The minimal polynomial of the XY model in a field on a single bond

Each site has a spin ½ with Pauli matrices X, Y, Z, and a string is a product of these. Without writing a matrix, find the lowest eigenvalue E₀ of
  (a) H = 2X₁X₂ + 3Y₁Y₂ − 3Z₁ − 3Z₂
  (b) H = 3X₁X₂ + 3Y₁Y₂ − 2Z₁ − 2Z₂
  (c) H = 3X₁X₂ + 3Y₁Y₂ − Z₁ − Z₂

(a) In H², only commuting pairs leave cross terms:
  2(2X₁X₂)(3Y₁Y₂) = −12Z₁Z₂
  2(−3Z₁)(−3Z₂) = 18Z₁Z₂
Multiplying on,
  H² = 31 + 6Z₁Z₂
  H³ = 44X₁X₂ + 81Y₁Y₂ − 111Z₁ − 111Z₂
  H⁴ = 997 + 372Z₁Z₂

Try H⁴ = a + bH + cH² + dH³. Four of the coefficients require
  Z₁Z₂: 6c = 372
  constant: a + 31c = 997
  X₁X₂: 2b + 44d = 0
  Y₁Y₂: 3b + 81d = 0
The only solution is a = −925, b = 0, c = 62, d = 0, and it fits every string. No lower degree works, so the eigenvalues are exactly the roots of x⁴ − 62x² + 925 = (x − 5)(x + 5)(x² − 37). The lowest root is −√37 ≈ −6.0828.

Dividing out that root leaves q(x) = x³ − √37 x² − 25x + 25√37, with q(E₀) = −24√37, and the projector on the lowest level is
  q(H)/q(E₀) = (1/4)[1 + (√37/37)X₁X₂ − (√37/37)Y₁Y₂ + (6√37/37)Z₁ + (6√37/37)Z₂ + Z₁Z₂].
Its trace is 4·(1/4) = 1, the number of ground states, and each coefficient in the bracket is that string's mean over them. As a check, ⟨H⟩ = 2·(√37/37) + 3·(−√37/37) − 3·(6√37/37) − 3·(6√37/37) = −√37.

(b) The cross terms are
  2(3X₁X₂)(3Y₁Y₂) = −18Z₁Z₂
  2(−2Z₁)(−2Z₂) = 8Z₁Z₂
Multiplying on,
  H² = 26 − 10Z₁Z₂
  H³ = 108X₁X₂ + 108Y₁Y₂ − 32Z₁ − 32Z₂
  H⁴ = 776 − 520Z₁Z₂

Try H⁴ = a + bH + cH² + dH³. Four of the coefficients require
  Z₁Z₂: −10c = −520
  constant: a + 26c = 776
  X₁X₂: 3b + 108d = 0
  Z₁: −2b − 32d = 0
The only solution is a = −576, b = 0, c = 52, d = 0, which fits every string and gives x⁴ − 52x² + 576 = (x − 6)(x − 4)(x + 4)(x + 6). The lowest root is −6.

Now q(x) = x³ − 6x² − 16x + 96, with q(E₀) = −240, and
  q(H)/q(E₀) = (1/4)[1 − X₁X₂ − Y₁Y₂ − Z₁Z₂].
Its trace is 4·(1/4) = 1. As a check, ⟨H⟩ = 3·(−1) + 3·(−1) = −6.

(c) The cross terms are
  2(3X₁X₂)(3Y₁Y₂) = −18Z₁Z₂
  2(−Z₁)(−Z₂) = 2Z₁Z₂
Multiplying on,
  H² = 20 − 16Z₁Z₂
  H³ = 108X₁X₂ + 108Y₁Y₂ − 4Z₁ − 4Z₂
  H⁴ = 656 − 640Z₁Z₂

Try H⁴ = a + bH + cH² + dH³. Four of the coefficients require
  Z₁Z₂: −16c = −640
  constant: a + 20c = 656
  X₁X₂: 3b + 108d = 0
  Z₁: −b − 4d = 0
The only solution is a = −144, b = 0, c = 40, d = 0, which fits every string and gives x⁴ − 40x² + 144 = (x − 6)(x − 2)(x + 2)(x + 6). The lowest root is −6.

Now q(x) = x³ − 6x² − 4x + 24, with q(E₀) = −384, and
  q(H)/q(E₀) = (1/4)[1 − X₁X₂ − Y₁Y₂ − Z₁Z₂].
Its trace is 4·(1/4) = 1. As a check, ⟨H⟩ = 3·(−1) + 3·(−1) = −6.